Stretching zero-point energy of HCNHNCH⁺

Consider the 6 bonds of HCNHNCH⁺, leaving out all other motion: 1 and 2 are C–N (1.145 Å, a = 2.12 Å⁻¹); 3 and 4 are C–H (1.088 Å, a = 1.88 Å⁻¹); 5 and 6 are N–H (1.269 Å, a = 1.97 Å⁻¹). With Δrᵢ a bond's extension and aᵢ its Morse parameter, let xᵢ = aᵢΔrᵢ ∈ ℝ, pᵢ = −i∂/∂xᵢ and yᵢ = 1 − exp(−xᵢ). Wilson's kinetic matrix and B3LYP/def2-SVP force constants, rounded and without couplings under 0.4%, give symmetric matrices g and f. In cm⁻¹, H = p·gp + y·fy, with

p·gp = 11.72(p₁² + p₂²) + 64.08(p₃² + p₄²) + 69.59(p₅² + p₆²) − 11.2(p₁p₃ + p₂p₄) − 10.06(p₁p₅ + p₂p₆) − 129.8p₅p₆,
y·fy = 122600(y₁² + y₂²) + 42840(y₃² + y₄²) + 12320(y₅² + y₆²) − 2458(y₁y₃ + y₂y₄) − 1895(y₁y₅ + y₂y₆) + 2904(y₁y₆ + y₂y₅) + 585.4(y₃y₅ + y₄y₆) − 462.1(y₃y₆ + y₄y₅) + 22150y₅y₆.

Bound its lowest eigenvalue E. All claims are about this model, not about experiment.

Bounds, including any figure marked "at least", are rounded outwards (lower ones down, upper ones up); within lower bounds, ε and d·η/2 are rounded up. The percentages below come from the printed numbers.

Uncoupled, each bond would be a Morse oscillator with energy √(gᵢᵢfᵢᵢ) − gᵢᵢ/4, in all 2·1195.766 + 2·1640.841 + 2·908.534 = 7490.282. Since |2gᵢⱼpᵢpⱼ| ≤ ε(gᵢᵢpᵢ² + gⱼⱼpⱼ²) for ε = |gᵢⱼ|/√(gᵢᵢgⱼⱼ), and likewise for f, paying for the cross terms leaves the shares (0.618, 0.618, 0.795, 0.795, −0.11, −0.11) of the gᵢᵢ and (0.92, 0.92, 0.959, 0.959, 0.014, 0.014) of the fᵢᵢ. With a share that is negative, this way of separating the bonds gives no useful bound.

Completing a square with any vector field F(x) gives p·gp ≥ div F − F·g⁻¹F. Take F = N(y − η) for a matrix N with diagonal d, so that div F = Σdᵢ(1 − yᵢ), and put η = f⁻¹d/2. What remains is a quadratic form, and

E ≥ tr N − d·η/2 whenever f − Nᵀg⁻¹N ⪰ 0.

For N = diag(657.3, 657.3, 1456.3, 1456.3, 96.9, 96.9) that matrix has the pivots 66000, 61400, 4660, 3120, 553, 37.6, and E ≥ 4421 − 26.93. The choice N = √(gf) makes the matrix vanish. Its trace is half the sum of the harmonic frequencies 468.9, 784.1, 2314.2, 2329.2, 3399.5, 3402.8, which before their rounding is at least 6349.40. It has d = (1183.63, 1183.63, 1651.54, 1651.54, 339.54, 339.54) and η = (0.00499, 0.00499, 0.0194, 0.0194, 0.00710, 0.00710), whose unrounded values give d·η/2 ≤ 40.38.

From above, take the product of exp(−bᵢ(1 − mᵢ)xᵢ + bᵢyᵢ), with b = (102.3, 102.3, 25.86, 25.86, 13.31, 13.31) and means ⟨y⟩ = m = (0.005, 0.005, 0.0195, 0.0195, 0.0196, 0.0196). Its energy is 3725.84 (kinetic) + 3724.23 (variances) + 56.50 (m·fm). Ritz's method multiplies it by polynomials in y. Each distance below is to the best opposite bound, 6309.02 or 6470.2, relative to the anharmonic correction 40.38.

method | bound | distance | time
N diagonal | ≥ 4394.07 | 5140% | 30 ms
N on bonds that meet (16 entries) | ≥ 6201.7 | 665% | 30 ms
N full (36 entries) | ≥ 6309.02 | 399% | 20 ms
degree 0 (1 function) | ≤ 7506.6 | 2970% | 40 ms
degree 2 (28 functions) | ≤ 6850.9 | 1340% | 50 ms
degree 4 (210 functions) | ≤ 6637.1 | 812% | 50 ms
degree 6 (924 functions) | ≤ 6536.7 | 564% | 80 ms
degree 8 (3003 functions) | ≤ 6470.2 | 399% | 200 ms

So 6309.02 ≤ E ≤ 6470.2 for HCNHNCH⁺, and the uncoupled value is too high by at least 1000.

Forcing some entries of N to zero, and maximizing its trace again, shows what the 5 kinds of pair with the largest |NᵢⱼNⱼᵢ| are worth; the loss is the fall in the lower bound. Couplings are relative to the geometric mean of the diagonal, and the correlation of the y's is the Ritz state's.

pairs | bonds | in g | in f | correlation | loss
(1,5) (2,6) | C–N, N–H | −0.176 | −0.024 | −0.035 | 110
(1,3) (2,4) | C–N, C–H | −0.204 | −0.017 | −0.092 | 580
(5,6) | N–H, N–H | −0.933 | 0.899 | −0.803 | 120
(1,6) (2,5) | C–N, N–H | 0 | 0.037 | −0.043 | 8.0
(3,6) (4,5) | C–H, N–H | 0 | −0.010 | 0.015 | 1.0

For other masses, recalculate the full N, and the Ritz value at degree 8 with b and m adapted to the new g. A deuteron on bond 3 makes g₃₃ = 34.54 and 5865 ≤ E ≤ 6029.

Gaps and ratios use the printed bounds unless stated. Intermediate decimals and uncertified values are each rounded from full precision. The final lower bound is that of the full N, kept to eight decimals.